The Hartree–Fock weight in plumbane, from energy moments

Plumbane, PbH₄, is a regular tetrahedron with twofold axes x, y and z. It has Pb–H = 1.77 Å. Ĥ is the Coulomb Hamiltonian of 8 electrons (18 more are frozen) in 8 orbitals: 2a₁² 3t₂⁶ of Hartree–Fock (RHF) in def2-TZVP (whose core potential replaces a further 60 electrons, not counted in the labels), and the span of their 4 most occupied MP2 natural virtuals. Its rounded integrals define a finite-basis problem, not the continuum one. Energies are in mEh, with totals counted from E(RHF) = −194.075 Eh. The Fock levels are 2a₁ −712, 3t₂ −430, 3a₁ 257 and 4t₂ 351. Percentages are uncertified weights of vectors in excitations i → a of the RHF determinant (only the largest are listed).

ψ is the lowest of 468 ¹A states (in D₂), with energy E₀. Bound w = |⟨Φ|ψ⟩|², for the RHF determinant Φ, from its Lanczos coefficients a_k (diagonal) and b_k, which encode its energy moments, and a sharp floor under the second level. Bounds are rounded outwards. Widths are taken from the printed bounds; other table entries, intermediate steps and diagnostics use unrounded values.

As exceptions, (V/D)², the share of the variance and the share of the slack come from the printed numbers.

The second ¹A level (79% 3t₂ → 4t₂), rounded down, is β = 429. A verified Cholesky factorization of Ĥ − β plus a rank-one term proves that only ψ lies below it (this step needs the whole matrix, and is not timed below). So w is Φ's whole weight below 429. These are the heaviest excitations in ψ, each with the norm V and mean energy D of its part of ĤΦ, and the first-order weight (V/D)² (all uncertified):
excitation | coupling V | energy D | (V/D)² | weight in ψ
3t₂² → 4t₂² | 147 | 1096 | 0.018 | 0.020
3t₂² → 3a₁ 4t₂ | 120 | 1065 | 0.013 | 0.017
3t₂² → 3a₁² | 91 | 1019 | 0.0080 | 0.011
2a₁ 3t₂ → 3a₁ 4t₂ | 99 | 1312 | 0.0057 | 0.0083
2a₁² → 4t₂² | 59 | 1645 | 0.0013 | 0.0011

Their V² make up 97% of the variance, b₁² = 244.12². With a₁ = 0, Cantelli's inequality gives w ≥ 429²/(429² + 244.12²) ≈ 0.755. Next, a₂ = 1038.13, so the Ritz values are 519.065 ∓ √(519.065² + 244.12²) = −54.54 and 1092.67. As E₀ is below the first, averaging (Ĥ − 1092.67)² in Φ gives w ≤ (244.12² + 1092.67²)/1147.21² ≈ 0.953 (Gauss). For the other side, the pivots of the Lanczos matrix minus β start from d₁ = −429, with d₂ = 1038.13 − 429 + 244.12²/429 = 748.0. Closing the chain with a* = β + b₂²/d₂ = 429 + 402.26²/748.0 = 645.3 makes β an eigenvalue, with the levels −67.8, 429 and 1322.2 (Gauss–Radau) and the lowest eigenvector (1, −0.2777, 0.1567). No spectrum with these moments has less weight below β (Chebyshev–Markov–Stieltjes), so w ≥ 1/(1 + 0.2777² + 0.1567²) ≈ 0.907.

Repeating this for 6 steps (0.9 ms to find a_k and b_k), the lowest levels also enclose E₀ (Lehmann, Ritz). The last column uses the uncertified w = 0.94065:
k | a_k | b_k | d_k | a* | E₀ ≥ | E₀ ≤ | w ≥ | w ≤ | width/(1 − w)
1 | 0 | 244 | −429 | 290 | −139.0 | 0 | 0.755 | 1 | 4.1
2 | 1038 | 402 | 748 | 645 | −67.8 | −54.5 | 0.907 | 0.953 | 0.78
3 | 1827 | 576 | 1182 | 710 | −60.4 | −58.9 | 0.9359 | 0.9426 | 0.11
4 | 2200 | 882 | 1490 | 952 | −59.57 | −59.33 | 0.9399 | 0.9413 | 0.024
5 | 2085 | 1025 | 1133 | 1357 | −59.478 | −59.416 | 0.94043 | 0.94086 | 0.0072
6 | 2551 | 960 | 1194 | 1201 | −59.456 | −59.441 | 0.94059 | 0.94071 | 0.0020

At k = 3, 71% of the slack is in the lower bound, whose spectrum puts 0.017 at 429. The true second level has no weight, and the heaviest excited levels have 0.025 at 861 (36% 3t₂² → 3a₁²), 0.015 at 931 (60% 3t₂² → 4t₂²) and 0.0047 at 1057 (57% 3t₂² → 4t₂²), uncertified. Lowering β to 185 or 38 would leave w ≥ 0.923 or 0.855. Knowing E₀ = −59.45 would give Eckart's w ≥ 429/488.45 ≈ 0.878, and Gordon's w ≤ 1/(1 + (59.45/244.12)²) ≈ 0.945, and then [0.9351, 0.9411] at k = 2, [0.94013, 0.94077] at k = 3 and [0.94056, 0.94068] at k = 4.

Varying Pb–H, with new orbitals each time:
Pb–H | b₁ | a₂ | b₂ | β | w ≥ (Cantelli) | w at k = 2 | w later | heaviest excitation
1.50 Å | 235 | 1326 | 402 | 540 | 0.840 | [0.950, 0.972] | [0.9643, 0.9672] at k = 3 | 1.6% 3t₂² → 4t₂²
1.77 Å | 244 | 1038 | 402 | 429 | 0.755 | [0.907, 0.953] | [0.9399, 0.9413] at k = 4 | 2.0% 3t₂² → 4t₂²
2.10 Å | 256 | 760 | 416 | 226 | 0.438 | [0.755, 0.915] | [0.8702, 0.8742] at k = 5 | 4.3% 3t₂² → 3a₁ 4t₂
2.40 Å | 263 | 583 | 434 | 44 | 0.027 | [0.347, 0.872] | [0.7516, 0.7561] at k = 7 | 8.8% 3t₂² → 3a₁ 4t₂
2.80 Å | 268 | 422 | 446 | −117 | none | [0, 0.809] | [0.5621, 0.5647] at k = 9 | 16% 3t₂² → 3a₁ 4t₂

So w falls at each step from 1.50 Å to 2.80 Å.